Choosing N-representability conditions beyond P, Q and G: 8 electrons in 7 orbitals of triplet carbonyl selenide

Triplet carbonyl selenide (COSe, SMILES O=C=[Se]). It lies in the xy plane. Bond lengths in Å: O–C 1.16; C–Se 1.96. We keep 8 electrons in 7 localized ROHF/def2-SVP orbitals of the triplet, and freeze the other 40. Filled in the mean field: 1 = σ(C–Se), 2 = π(O–C), 3 = pz(Se). Half filled: 4 = p(Se), 5 = σ*(O–C–Se). Empty: 6 = σ*(C–Se), 7 = outer hybrid(Se). Outer orbitals lie beyond the valence shells.

H = Σ h_pq E_pq + ½ Σ (pq|rs)(E_pq E_rs − δ_qr E_ps), where E_pq = a_p†a_q + b_p†b_q, and a and b annihilate up and down electrons. Our bounds are for this finite model, defined by these rounded integrals, with h_pq = h_qp, (pq|rs) = (qp|rs) = (rs|pq) and all others zero. Repulsion integrals under 12 were replaced by their mean field. All energies are in millihartree.
h11 = −3355, h22 = −2889, h33 = −2506, h44 = −2493, h55 = −2662, h66 = −2585, h77 = −1623, h12 = 72, h14 = 36, h15 = −4, h16 = −203, h24 = 4, h25 = 108, h26 = 79, h37 = 381, h45 = 42, h46 = 25, h56 = −14
(11|11) = 582, (11|22) = 336, (11|33) = 336, (11|44) = 328, (11|55) = 422, (11|66) = 481, (11|77) = 316, (22|22) = 620, (22|33) = 207, (22|44) = 208, (22|55) = 406, (22|66) = 382, (22|77) = 192, (33|33) = 415, (33|44) = 374, (33|55) = 269, (33|66) = 318, (33|77) = 381, (44|44) = 430, (44|55) = 267, (44|66) = 315, (44|77) = 350, (55|55) = 431, (55|66) = 396, (55|77) = 253, (66|66) = 468, (66|77) = 300, (77|77) = 369
(12|12) = 14, (13|13) = 19, (14|14) = 14, (15|15) = 75, (16|16) = 89, (17|17) = 12, (25|25) = 94, (26|26) = 51, (34|34) = 24, (36|36) = 14, (37|37) = 64, (46|46) = 15, (56|56) = 67, (67|67) = 16
(11|15) = −15, (11|16) = 98, (11|25) = −67, (11|26) = −48, (11|37) = −74, (22|14) = −18, (22|15) = −40, (22|16) = 61, (22|24) = −43, (22|25) = 96, (22|26) = 45, (22|37) = −22, (22|45) = −16, (22|46) = −12, (22|56) = 110, (33|12) = −12, (33|15) = 50, (33|16) = −26, (33|24) = 18, (33|25) = −21, (33|37) = −76, (33|56) = −60, (44|12) = −12, (44|15) = 52, (44|16) = −32, (44|24) = 22, (44|25) = −18, (44|37) = −69, (44|56) = −62, (55|12) = 15, (55|15) = −59, (55|16) = 47, (55|24) = −14, (55|25) = −34, (55|26) = −21, (55|37) = −43, (55|56) = 46, (66|12) = −15, (66|14) = −12, (66|16) = 82, (66|25) = −32, (66|26) = −38, (66|37) = −62, (66|56) = 16, (77|15) = 51, (77|16) = −30, (77|24) = 17, (77|25) = −20, (77|37) = −68, (77|56) = −60
(12|15) = −25, (15|16) = −32, (15|24) = 12, (15|25) = 25, (15|26) = 13, (15|37) = −21, (15|56) = −40, (16|25) = −12, (16|26) = −22, (16|56) = 32, (17|67) = −12, (24|25) = −14, (24|56) = −18, (25|26) = 61, (25|56) = 15, (37|56) = 20, (57|67) = −12

How cheaply can we bound the energy E of the lowest triplet to within 3? The variational 2-RDM (two-electron reduced density matrix) lower bound, or bootstrap, is a semidefinite program. Its unknowns are the one- and two-body moments (expectation values), and it minimizes ⟨H⟩ under conditions that the true state meets. The moments that it finds, the minimizer, need not be those of any state. They can be taken real, and averaged over spin rotations and the changes of orbitals' signs that leave H unchanged. For an open shell, averaging over rotations makes the program smaller but the bound weaker. We start with the sum rules ⟨N⟩ = 8, ⟨E_pq N⟩ = 8⟨E_pq⟩ and ⟨S²⟩ = 2, and with ⟨O†O⟩ ≥ 0 for every O that removes two electrons (the P condition), adds two (Q) or moves one (G). At each step we try further conditions, going on to larger ones, up to a limit, if none gains much. We shortlist them by their results, and from that list keep the cheapest that meets the target, or else the cheapest that gains at least nine tenths as much as the best.

For orbital 1, say, α1 = a1†a1, β1 = b1†b1, α1′ = 1 − α1, n1 = E11, m1 = 2 − n1, q1 = n1 − 1, S1 is its spin, and s1 and d1 project on single and double occupation. A configuration lists the number of electrons in each orbital. The upper bound comes from a truncated configuration-interaction (CI) trial state, here CI in the configurations 2221100, 1221110, 0221120, 2021210, 2201102, 2021120, 1221020, 0221210, 1121210, 2122010, 2121110 and 2211011, at −13535.07. Its main configurations, with their weights rounded down, are 2221100 98.1%, 1221110 0.45%, 0221120 0.42%, 2021210 0.27%, 2201102 0.16%, 2021120 0.13%. We build several such states with the help of full CI, which is affordable here, and pick one with a small error. Full CI also guides the search, by showing how much is left to gain. Numbers are computed in floating point unless they are called proved. Proved bounds are rounded outwards. Unproved energies and gains can be off by 1 in their last digit, as we round them so that they add up. Working uses the printed numbers, an expectation value given without working uses the unrounded moments, and a 0 may be a small number rounded.

Step 1. P, Q and G give −13543.60, which leaves a gap of 8.53. We show a few of the moments, rounded, in units of 10⁻⁴. We mostly pick ones that differ a lot from the trial state's, or that a test below depends on.
moment | meaning | trial state | minimizer
d6 | σ*(C–Se) doubly occupied | 68 | 133
q4 | excess electrons in p(Se) | 5 | 235
s4 | p(Se) singly occupied | 9995 | 9764
S4·S6 | spin correlation of p(Se) and σ*(C–Se) | 18 | 48
S5·S6 | spin correlation of σ*(O–C–Se) and σ*(C–Se) | −25 | −67
E61² | a pair from σ(C–Se) to σ*(C–Se) | −1288 | −1631
E52E62 | electrons from π(O–C) to σ*(O–C–Se) and from π(O–C) to σ*(C–Se) | −524 | −750
Against the trial state, the minimizer changes the terms of H that move no electrons by +11.5. Among the others, it saves most on moving a pair from σ(C–Se) to σ*(C–Se) (−3.1), then two electrons from π(O–C) to σ*(O–C–Se) and σ*(C–Se) (−2.8), then two electrons from σ(C–Se) and pz(Se) to σ*(O–C–Se) and outer hybrid(Se) (−1.9).

Erdahl's T1 condition is ⟨O†O + OO†⟩ ≥ 0 for any sum O of products of three annihilators. The three-body terms cancel. T2 is like T1, but for products of a creator followed by two annihilators. The negative eigenvalues of the whole T1 matrix, over spin orbitals, add up to −1200 in those units, with most weight on products of the orbitals 156 (9%), 146 (9%), 126 (7%) and 246 (6%). Those of T2 add up to −5553, led by 6†56 (5%), 6†26 (5%), 2†16 (4%) and 1†26 (4%).

To find the numbered tests, we scan thousands of simple inequalities at the minimizer, and pick a few that it breaks, favouring short ones with a large estimated gain.

(1) W = S5·S6 − S4·S6 vanishes unless σ*(C–Se) has an unpaired electron. If only orbital 5 has one too, W ≥ −¾, and if only 4 has, W ≥ −¼. If both have, W is 0 in the quartet and ±½√3 in the doublets. So, rounding down, W ≥ −⅞ s6.
⟨⅞ s6 + S5·S6 − S4·S6⟩ = ⅞(22) + (−67) − 48 ≈ −96, which is impossible. The trial state gives 46. Mixing in 96/142 ≈ 68% of the trial state would repair it, so alone it can close at most that much of the gap.

(2) The spin of p(Se) can couple to σ*(C–Se) only while that holds one electron, and S4·S6 is −¾ in a singlet and ¼ in a triplet. So S4·S6 ≤ ¼ s6.
⟨¼ s6 − S4·S6⟩ = ¼(22) − 48 = −42.5, which is impossible. The trial state gives 7.3. So alone it can close at most 42.5/49.8 ≈ 85% of the gap.

T2′ extends T2 by letting each of its two squares add its own single annihilators, on any of the same orbitals, to O. Braces limit O to some orbitals. Three sets in braces give the orbitals for each of O's three factors. Doublet or quartet limits O to that spin.
A condition's cost is its number of Lagrange multipliers: one for an equation or inequality, and r(r + 1)/2 for each spin block with r rows, which makes 3724 for P, Q and G. Its least eigenvalue is that of its matrix at the current minimizer, in the moments' units, with a row for each distinct product of operators. Its gain is the rise in the bound when we add it and solve again.
To search for good orbitals for a type of condition, we estimate the gains of many choices, solve with up to three of the most promising, and list the best. Other candidates may just take the orbitals of a numbered test. In all we solve with 14 conditions, and list 7.
condition | cost | least eigenvalue | gain
(1) alone | 1 | – | 0.41
(2) alone | 1 | – | 0.25
T1 on {3,4,7} | 37 | −23 | 0.26
T1 on {3}{7}{1,2,4,5,6} | 70 | −28 | 0.84
quartet T2 on {2,4,6}†{1,5,6}{2,5,6} | 171 | −43 | 0.61
T2′ on {2,5,6}†{2,6}{1,2,6} | 573 | −41 | 1.12
T2 on {2,4,5,6}†{1,6}{1,2,6} | 606 | −54 | 1.36
We keep T2 on {2,4,5,6}†{1,6}{1,2,6}, and the gap falls to 7.17.

Step 2.
moment | meaning | trial state | minimizer
q4 | excess electrons in p(Se) | 5 | 298
s4 | p(Se) singly occupied | 9995 | 9697
m3q4 | holes in pz(Se) times excess electrons in p(Se) | 0 | 226
S1·S3 | spin correlation of σ(C–Se) and pz(Se) | 0 | 40
E61² | a pair from σ(C–Se) to σ*(C–Se) | −1288 | −1533

The negative eigenvalues of T1 add up to −877, led by 347 (10%), 156 (9%), 255 (6%) and 266 (5%). Those of T2 add up to −3988, led by 6†56 (4%), 6†26 (3%), 6†17 (3%) and 1†15 (3%).

(3) X = β4 + α7 − α3′ takes integer values, so X(X − 1) ≥ 0.
⟨½X(X − 1)⟩ = ⟨α3′ − α3′β4 − α3′α7 + β4α7⟩ = 142 − 132 − 33 + 11 = −12, which is impossible. The trial state gives 0.

(4) The spin of pz(Se) can couple to σ(C–Se) only while that holds one electron. So S1·S3 ≤ ¼ s1.
⟨¼ s1 − S1·S3⟩ = ¼(49) − 40 = −27.75, which is impossible. The trial state gives 16. So alone it can close at most 27.75/43.75 ≈ 63% of the gap.

We can ask that a few orbitals have a positive reduced density matrix, with only the electron numbers and spins that the other orbitals can complete. Its higher moments are new unknowns, shared with any other condition on those orbitals. A density matrix has a row for each allowed state. Higher moments are chosen to make the least eigenvalue as large as possible, even where kept conditions share them.
We solve with 22 conditions, and list 12.
condition | cost | least eigenvalue | gain
(4) alone | 1 | – | 0.18
density matrix of {1,3} | 15 | −14 | 0.18
density matrix of {3,4,7} | 104 | −1.8 | 0.31
quartet T2 on {1,5,6}†{1,5,6}{2,5,6} | 171 | −18 | 0.30
T1 on {1,2,5,6} | 220 | −32 | 0.48
density matrices of {1,3,5}, {1,3,6} and {3,6,7} | 312 | −4.7 | 0.75
T2′ on {2,5,6}†{2,6}{1,2,6} | 573 | −5.9 | 0.15
T2′ on {3,6,7}†{1,7}{3,6} | 606 | −43 | 0.42
T2 on {3,4,5,6}†{1,7}{3,6} | 664 | −43 | 0.40
T1 on {1,2,4,5,6} | 875 | −52 | 1.12
quartet T2 on {1,2,4,5,6}†{1,5,6,7}{2,5,6,7} | 1275 | −24 | 0.81
T1 on {2,5,6}{1,2,5,6}{1,2,3,4,6} | 1411 | −50 | 1.19
The last addition has cut the gain of T2′ on {2,5,6}†{2,6}{1,2,6} from 1.12 to 0.15. We keep T1 on {1,2,4,5,6}, and the gap falls to 6.05.

Step 3.
moment | meaning | trial state | minimizer
d7 | outer hybrid(Se) doubly occupied | 16 | 26
q4 | excess electrons in p(Se) | 5 | 245
s4 | p(Se) singly occupied | 9995 | 9751
S3·S5 | spin correlation of pz(Se) and σ*(O–C–Se) | 0 | 60
E51E73 | electrons from σ(C–Se) to σ*(O–C–Se) and from pz(Se) to outer hybrid(Se) | 0 | 444

The negative eigenvalues of T1 add up to −380, led by 136 (12%), 347 (11%), 356 (10%) and 266 (8%). Those of T2 add up to −2825, led by 6†56 (4%), 1†15 (3%), 6†27 (3%) and 6†26 (3%).

(5) X = α3′ + β7 − α7 takes integer values, so X(X − 1) ≥ 0.
⟨½X(X − 1)⟩ = ⟨α7 − α3′α7 + α3′β7 − α7β7⟩ = 31 − 31 + 21 − 26 = −5, which is impossible. The trial state gives 0.

(6) While pz(Se) holds one electron, the other orbitals have spin ½ or 3/2, to make 1 in all. Then S3·S = ½(S² + S3² − (S − S3)²) is 1 or −½. So S3·S ≤ s3.
⟨S3·S⟩ = ⟨¾ s3 + S1·S3 + S2·S3 + S3·S4 + S3·S5 + S3·S6 + S3·S7⟩ = ¾(195) + 34 + 12 + 23 + 60 + 42 + (−15) ≈ 302
⟨s3 − S3·S⟩ = 195 − 302 = −107, which is impossible. The trial state gives 4.5.

We solve with 21 conditions, and list 12. From a long list like this one we also drop some at random, but never the best of all.
condition | cost | least eigenvalue | gain
(5) alone | 1 | – | 0.08
(6) for every choice of orbitals | 7 | – | 0.66
(5) for every choice of orbitals | 42 | – | 0.08
T1 on {2,3,4,5,7} | 875 | −21 | 0.27
density matrix of {1,2,5,6} | 878 | −0.70 | 1.88
quartet T2 on {1,2,5,6,7} | 1275 | −17 | 0.63
T1 on {2,5,6}{1,2,5,6}{1,2,3,4,6} | 1411 | −38 | 0.14
T2′ on {1,3,6}†{1,3,6}{1,3,5,6} | 1602 | −55 | 0.48
T2 on {1,3,6}†{1,5,7}{3,5,6} | 1626 | −49 | 0.54
T1 on {1,3,4,5,6,7} | 2695 | −33 | 0.48
quartet T2 on {1,2,3,5,6,7} | 4095 | −25 | 1.07
T2′ on {1,3,6}†{1,2,3,5,6}{1,2,3,5,6} | 4120 | −57 | 0.72
We keep the density matrix of {1,2,5,6}, and the gap falls to 4.17.

Step 4.
moment | meaning | trial state | minimizer
q4 | excess electrons in p(Se) | 5 | 217
s4 | p(Se) singly occupied | 9995 | 9778
S3·S5 | spin correlation of pz(Se) and σ*(O–C–Se) | 0 | 46
S3·S6 | spin correlation of pz(Se) and σ*(C–Se) | 0 | 53
E51E73 | electrons from σ(C–Se) to σ*(O–C–Se) and from pz(Se) to outer hybrid(Se) | 0 | 425
Against the trial state, the minimizer changes the terms of H that move no electrons by +6.3. Among the others, it saves most on moving two electrons from σ(C–Se) and pz(Se) to σ*(O–C–Se) and outer hybrid(Se) (−1.8), then two electrons from σ(C–Se) and π(O–C) to σ*(C–Se) (−1.3), then a pair from pz(Se) to σ*(C–Se) (−0.8).

The negative eigenvalues of T1 add up to −442, led by 136 (13%), 347 (12%), 356 (11%) and 236 (7%). Those of T2 add up to −2404, led by 6†17 (5%), 1†36 (3%), 6†36 (3%) and 7†37 (2%).

(7) Let T = S3 + S7, the spin of pz(Se) and outer hybrid(Se), and R = S − T. They must couple to spin 1, so T·S = ½(S² + T² − R²) is 0 if T² = 0, and otherwise has these ranges: T² = ¾, −½ to 1; T² = 2, −1 to 2. So 4 T² − 3 T·S ≥ 0.
⟨T²⟩ = ⟨¾ s3 + ¾ s7 + 2 S3·S7⟩ = ¾(184) + ¾(7) + 2(−13) ≈ 117
⟨T·R⟩ = ⟨S1·S3 + S2·S3 + S3·S4 + S3·S5 + S3·S6 + S1·S7 + S2·S7 + S4·S7 + S5·S7 + S6·S7⟩ = 34 + 20 + 22 + 46 + 53 + 2 + (−1) + 9 + 2 + (−1) = 186
With T·S = T² + T·R, ⟨4 T² − 3 T·S⟩ = ⟨T² − 3 T·R⟩ = 117 − 3(186) = −441, which is impossible. The trial state gives 0.

We solve with 12 conditions, and list 8.
condition | cost | least eigenvalue | gain
(7) alone | 1 | – | 0.43
(7) for every choice of orbitals | 21 | – | 0.46
density matrices of {1,3,6}, {2,3,6}, {3,4,6} and {3,6,7} | 416 | −3.6 | 0.41
density matrices of {1,3,5,6} and {3,4,6,7} | 1756 | −1.5 | 0.81
T1 on {1,3,4,5,6,7} | 2695 | −35 | 0.38
T2 on {1,5,6,7}†{1,3,5}{3,6,7} | 2874 | −43 | 0.35
all of T1 | 6958 | −45 | 0.74
T2 on {1,2,3,4,5,6}†{5,6}{1,2,3,4,6} | 8040 | −36 | 0.43
We keep the density matrices of {1,3,5,6} and {3,4,6,7}, and the gap falls to 3.36.

Step 5. The unit is now 10⁻⁵.
moment | meaning | trial state | minimizer
q4 | excess electrons in p(Se) | 54 | 828
s4 | p(Se) singly occupied | 99946 | 99154
m1n7 | holes in σ(C–Se) times electrons in outer hybrid(Se) | 0 | 290
S2·S3 | spin correlation of π(O–C) and pz(Se) | 0 | 206
E51E73 | electrons from σ(C–Se) to σ*(O–C–Se) and from pz(Se) to outer hybrid(Se) | 0 | 3981

The negative eigenvalues of T1 add up to −1320, led by 137 (18%), 347 (17%), 357 (11%) and 167 (9%). Those of T2 add up to −10570, led by 2†23 (5%), 2†26 (4%), 2†25 (4%) and 2†24 (4%).

(8) X = α1′ + β3′ − β7 takes integer values, so X(X − 1) ≥ 0.
⟨½X(X − 1)⟩ = ⟨β7 + α1′β3′ − α1′β7 − β3′β7⟩ = 257 + 33 − 86 − 256 = −52, which is impossible. The trial state gives 0.

(9) This tests the spins and occupations of π(O–C) and pz(Se) with the T2′ operators u = b2†a2b3, v = α2′a3, w = β2′a3 and x = β3′a3, writing (u,v) for ⟨u†v + vu†⟩.
(u,u) = ⟨α2β2′β3 + α2′β2β3′⟩ = ⟨β2′ − α2′β2′ + α2′β3′ − β2′β3′⟩ = 649 − 514 + 148 − 286 = −3, which is already impossible
(v,v) = ⟨α2′α3 + α2′α3′⟩ = ⟨α2′⟩ = 649
(w,w) = ⟨β2′α3 + β2′α3′⟩ = ⟨β2′⟩ = 649
(x,x) = ⟨α3β3′ + α3′β3′⟩ = ⟨β3′⟩ = 667
(u,v) = ⟨−a2†b3†b2a3⟩ = 138
(u,w) = ⟨a2†b3†b2a3⟩ = −138
(u,x) = ⟨−a2†b3†b2a3⟩ = 138
(v,w) = ⟨α2′β2′⟩ = 514
(v,x) = ⟨α2′β3′⟩ = 148
(w,x) = ⟨β2′β3′⟩ = 286
For O = 4u − 2v + 2w − x, (O,O) = 16(−3) + 4(649) + 4(649) + 667 − 16(138) + 16(−138) − 8(138) − 8(514) + 4(148) − 4(286) = −4373, which is impossible. The trial state gives 2153.

We solve with 12 conditions, and list 10.
condition | cost | least eigenvalue | gain
(9) with any coefficients | 10 | −178 | 0.01
T2′ on {2,3}†{3}{2,3} | 58 | −234 | 0.02
T1 on {3}{7}{1,2,4,5,6} | 70 | −102 | 0.08
(8) for every choice of orbitals | 105 | – | 0.02
density matrices of {1,2,3}, {2,3,4}, {2,3,5} and {2,3,7} | 416 | −20 | 0.07
density matrix of {1,2,3,7} | 878 | −5.2 | 0.14
T2′ on {1,2,4,5}†{1,2}{1,2,4,5,6} | 3181 | −118 | 0.10
all of T1 | 6958 | −104 | 0.23
T2′ on {1,2,3,4,5,6}†{2,4,5,6}{1,2,3,4,5,6} | 24480 | −579 | 0.80
T2 on {1,2,3,4,5,6}†{1,2,3,4,5}{1,2,3,4,5,6} | 26250 | −301 | 0.54
We keep T2′ on {1,2,3,4,5,6}†{2,4,5,6}{1,2,3,4,5,6}, and the gap falls to 2.56.

These five additions cost 28595, and meet the target. Leaving out each addition in turn would lose 0.00, 0.00, 0.09, 0.47 and 0.80. So the density matrix of {1,2,5,6}, the costliest that the target can spare, could now be dropped, which would save 878 and leave a gap of 2.65. For comparison, P, Q and G would leave 5.48 with all of T1 at a cost of 6958, or 2.04 with all of T2′ at a cost of 74781.

For the member of the multiplet with Sz = S, which S₊ annihilates, instead of the average over rotations, P, Q and G alone would cost 10675 and leave an energy gap of 2.53.

For the conditions that we kept, the Lagrange multipliers write H as a constant plus terms with nonnegative expectation values (a sum-of-squares certificate, too long to print). Rounding them and the trial state, checking in exact arithmetic and rounding the result outwards proves −13537.64 ≤ E ≤ −13535.06.
Evaluating the certificate in the trial state shows where the remaining gap is, rounded so as to add up: 0.33 in P, 0.15 in Q, 1.01 in G, 0.02 in T1 on {1,2,4,5,6}, 0.18 in the density matrix of {1,2,5,6}, 0.18 in the density matrices of {1,3,5,6} and {3,4,6,7} and 0.69 in T2′ on {1,2,3,4,5,6}†{2,4,5,6}{1,2,3,4,5,6}. The other condition has under 0.01. Full CI gives −13536.80, so 1.73 of the gap is the trial state's own error.